A waveguide of width 3 with two bulges

x | 0 | 1 | 5 | 11 | 13 | 14 | 18 | 21 | 22 | 23
ceiling | 3 | 5 | 5 | 2 | 2 | 2 | 2 | 2 | 4 | 3
floor | 0 | 0 | 1 | 0 | 1 | 0 | 1 | −1 | −1 | 0

Two hard walls run straight between these heights, and level beyond them. Bound the eigenvalues λₙ of −∇² below the continuum.

Bounds are rounded outwards (lower ones down, upper ones up), and all levels with the potential V are rounded down. Gaps and percentages come from the printed numbers, and those over 300% keep two significant digits.

The continuum's edge is π²/9 = 1.096623. A cross-section of width w costs at least V = π²/w², so the lowest level of −f″ + Vf is a lower bound. Trial states f(x) times the local transverse ground state instead see W = V + (π²(a² + ab + b²)/3 + (a − b)²/4)/w², where a and b are the floor's and ceiling's slopes. So every level of −f″ + Wf is an upper bound (Born–Huang).

x | w | a, b | Ww²
0 to 1 | 3 to 5 | 0, 2 | 7π²/3 + 1 = 24.03
1 to 5 | 5 to 4 | 1/4, 0 | 49π²/48 + 1/64 = 10.09
5 to 11 | 4 to 2 | −1/6, −1/2 | 121π²/108 + 1/36 = 11.09
11 to 13 | 2 to 1 | 1/2, 0 | 13π²/12 + 1/16 = 10.75
13 to 14 | 1 to 2 | −1, 0 | 4π²/3 + 1/4 = 13.41
14 to 18 | 2 to 1 | 1/4, 0 | 49π²/48 + 1/64 = 10.09
18 to 21 | 1 to 3 | −2/3, 0 | 31π²/27 + 1/9 = 11.44
21 to 22 | 3 to 5 | 0, 2 | 7π²/3 + 1 = 24.03
22 to 23 | 5 to 3 | 1, −1 | 4π²/3 + 1 = 14.16

At the energy edge − κ², the solution that decays on the left starts with f′/f = κ. By Sturm, a level lies lower exactly if f has a node or ends with f′/f < −κ. In unit steps, integrate with each step's least V at κ = 0.72, and with its largest W at κ = 0.56. The integration carries unrounded values.

to x | w there | least V | f′/f | largest W | f′/f
1 | 5 | 0.395 | 0.297 | 2.670 | 1.301
2 | 19/4 | 0.395 | 0.077 | 0.447 | 0.373
3 | 9/2 | 0.437 | −0.066 | 0.498 | 0.041
4 | 17/4 | 0.487 | −0.171 | 0.559 | −0.193
5 | 4 | 0.546 | −0.245 | 0.631 | −0.444
6 | 11/3 | 0.617 | −0.274 | 0.825 | −0.717
7 | 10/3 | 0.734 | −0.169 | 0.998 | −1.563
8 | 3 | 0.888 | 0.132 | 1.232 | node
9 | 8/3 | 1.097 | 0.518 | 1.559 | –
10 | 7/3 | 1.388 | 0.823 | 2.036 | –
11 | 2 | 1.813 | 1.076 | 2.771 | –
12 | 3/2 | 2.467 | 1.353 | 4.780 | –
13 | 1 | 4.386 | 1.937 | 10.755 | –
14 | 2 | 2.467 | 1.405 | 13.409 | –
15 | 7/4 | 2.467 | 1.376 | 3.295 | –
16 | 3/2 | 3.223 | 1.616 | 4.485 | –
17 | 5/4 | 4.386 | 1.944 | 6.458 | –
18 | 1 | 6.317 | 2.391 | 10.091 | –
19 | 5/3 | 3.553 | 1.743 | 11.443 | –
20 | 7/3 | 1.813 | 1.166 | 4.119 | –
21 | 3 | 1.097 | 0.805 | 2.102 | –
22 | 5 | 0.395 | 0.328 | 2.670 | –
23 | 3 | 0.395 | 0.098 | 1.573 | –

The first ends above −0.72 with no node, so no level is below 0.5782. The second has a node, so λ₁ ≤ 0.7831. These and finer steps give these levels, where with V only the first is a bound:

step | levels with V | with W
1 | 0.5891, 0.8628, 0.9119 | 0.7747
1/4 | 0.6221, 0.9635, 0.9757 | 0.7201
1/32 | 0.6336, 0.9813, 1.0164 | 0.7065

Cutting off a lead 1.5 widths down with a Robin wall of coefficient κ leaves a tail that costs at least its threshold minus κ². So λₙ is at least the smaller of that and the cut region's n-th level, which finite elements bound by Lehmann–Goerisch. The same functions, with tails that decay at the rate κ, give upper bounds. Binding is the edge minus the upper bound.

n | κ | lower | upper | binding/edge | gap/binding
1 | 0.6384 | 0.688928 | 0.688931 | 37.2% | 0.00074%
2 | 0.1673 | 1.06858 | 1.06861 | 2.55% | 0.11%

Neumann cuts at x = 0 and 23 leave level 3 at or above 1.128, so exactly two levels lie below the edge. Of the binding energies of the first two, in steps of 1/32, V gives 114% and 410%, and W gives 96% and nothing. The stepped V also has one spurious level.